An electron in an island with two mirror planes and 11 facets

In nm, the crystal is cut out by z ≥ 0, x ≤ 4, y ≤ 4, x + y ≤ 5 and x + z ≤ 6, with their images under sign changes of x and y. Bound the lowest eigenvalue λ of the continuum −∇² with hard walls, and the confinement energy 38.1λ/m meV for an effective mass of m = 0.25 electron masses.

Bounds are rounded outwards (lower ones down, upper ones up). Gaps, percentages and energies in meV come from the printed bounds.

facet | copies | corners | area | distance from (0, 0, 5/2) | copies×area/distance
z = 0 | 1 | (−4, −1, 0), (−1, −4, 0), (1, −4, 0), (4, −1, 0), (4, 1, 0), (1, 4, 0), (−1, 4, 0), (−4, 1, 0) | 46 | 5/2 | 92/5
x = 4 | 2 | (4, −1, 0), (4, 1, 0), (4, 1, 2), (4, −1, 2) | 4 | 4 | 2
y = 4 | 2 | (−1, 4, 0), (−1, 4, 5), (0, 4, 6), (1, 4, 5), (1, 4, 0) | 11 | 4 | 11/2
x + y = 5 | 4 | (4, 1, 0), (1, 4, 0), (1, 4, 5), (4, 1, 2) | 21√2/2 | 5√2/2 | 84/5
x + z = 6 | 2 | (4, −1, 2), (4, 1, 2), (1, 4, 5), (0, 4, 6), (0, −4, 6), (1, −4, 5) | 23√2 | 7√2/4 | 184/7

The volume is 115/3 + 32/3 + 88/3 + 70 + 161/3 = 202, and a ball of that volume has a lower level (Faber–Krahn), so λ ≥ 0.7449. A trial state that is constant on scaled copies of the surface gives λ ≤ π²Σ(area/distance)/(3×volume) ≈ π²×68.986/(3×202.00), at most 1.124.

The section at height z has the area S = 46 for 0 ≤ z ≤ 2, 46 + 4z − 2z² for 2 ≤ z ≤ 5 and 96 − 16z for 5 ≤ z ≤ 6. By Faber–Krahn in the plane it costs at least V = (2.4048255…)²π/S, so the lowest level of −f″ + Vf is a lower bound. With each slab's least V, integrate −f″ + Vf = 0.754f downwards from f(6) = 0:

down to z | largest S | V ≥ | −f′/f
5.6 | 6.400 | 2.83 | 2.77
5.2 | 12.80 | 1.41 | 1.46
4.8 | 19.12 | 0.950 | 0.975
4.4 | 24.88 | 0.730 | 0.694
4 | 30.00 | 0.605 | 0.495
3.6 | 34.48 | 0.526 | 0.336
3.2 | 38.32 | 0.474 | 0.195
2.8 | 41.52 | 0.437 | 0.061
2.4 | 44.08 | 0.412 | −0.076
2 | 46.00 | 0.394 | −0.230
1.6 | 46.00 | 0.394 | −0.416
1.2 | 46.00 | 0.394 | −0.677
0.8 | 46.00 | 0.394 | −1.14
0.4 | 46.00 | 0.394 | −2.40
0 | 46.00 | 0.394 | −124

With no node, λ ≥ 0.754. Among states even under x → −x and y → −y, Liu's Crouzeix–Raviart bound (11650 faces) puts the first two levels above 0.824 and 1.69. Given the second, Lehmann–Goerisch turns each Ritz upper bound into a lower one, here with polynomials on 90 tetrahedra:

degree | functions | lower | upper | gap/upper | time
2 | 113 | 0.877 | 0.918 | 4.5% | 30 ms
3 | 387 | 0.8977 | 0.8991 | 0.16% | 80 ms
4 | 926 | 0.89840 | 0.89853 | 0.014% | 0.2 s
6 | 3159 | 0.898465 | 0.898479 | 0.0016% | 1.0 s

With 0.898465 ≤ λ ≤ 0.898479, the energy is 136.926 to 136.929 meV, of which Faber–Krahn proves 83% and the slices 84%. The lowest level that is odd under x → −x lies in [1.74236, 1.74329], by the same method, so it is 128.60 to 128.76 meV higher. The lowest level that is odd under y → −y lies in [1.46585, 1.46662], by the same method, so it is 86.46 to 86.59 meV higher.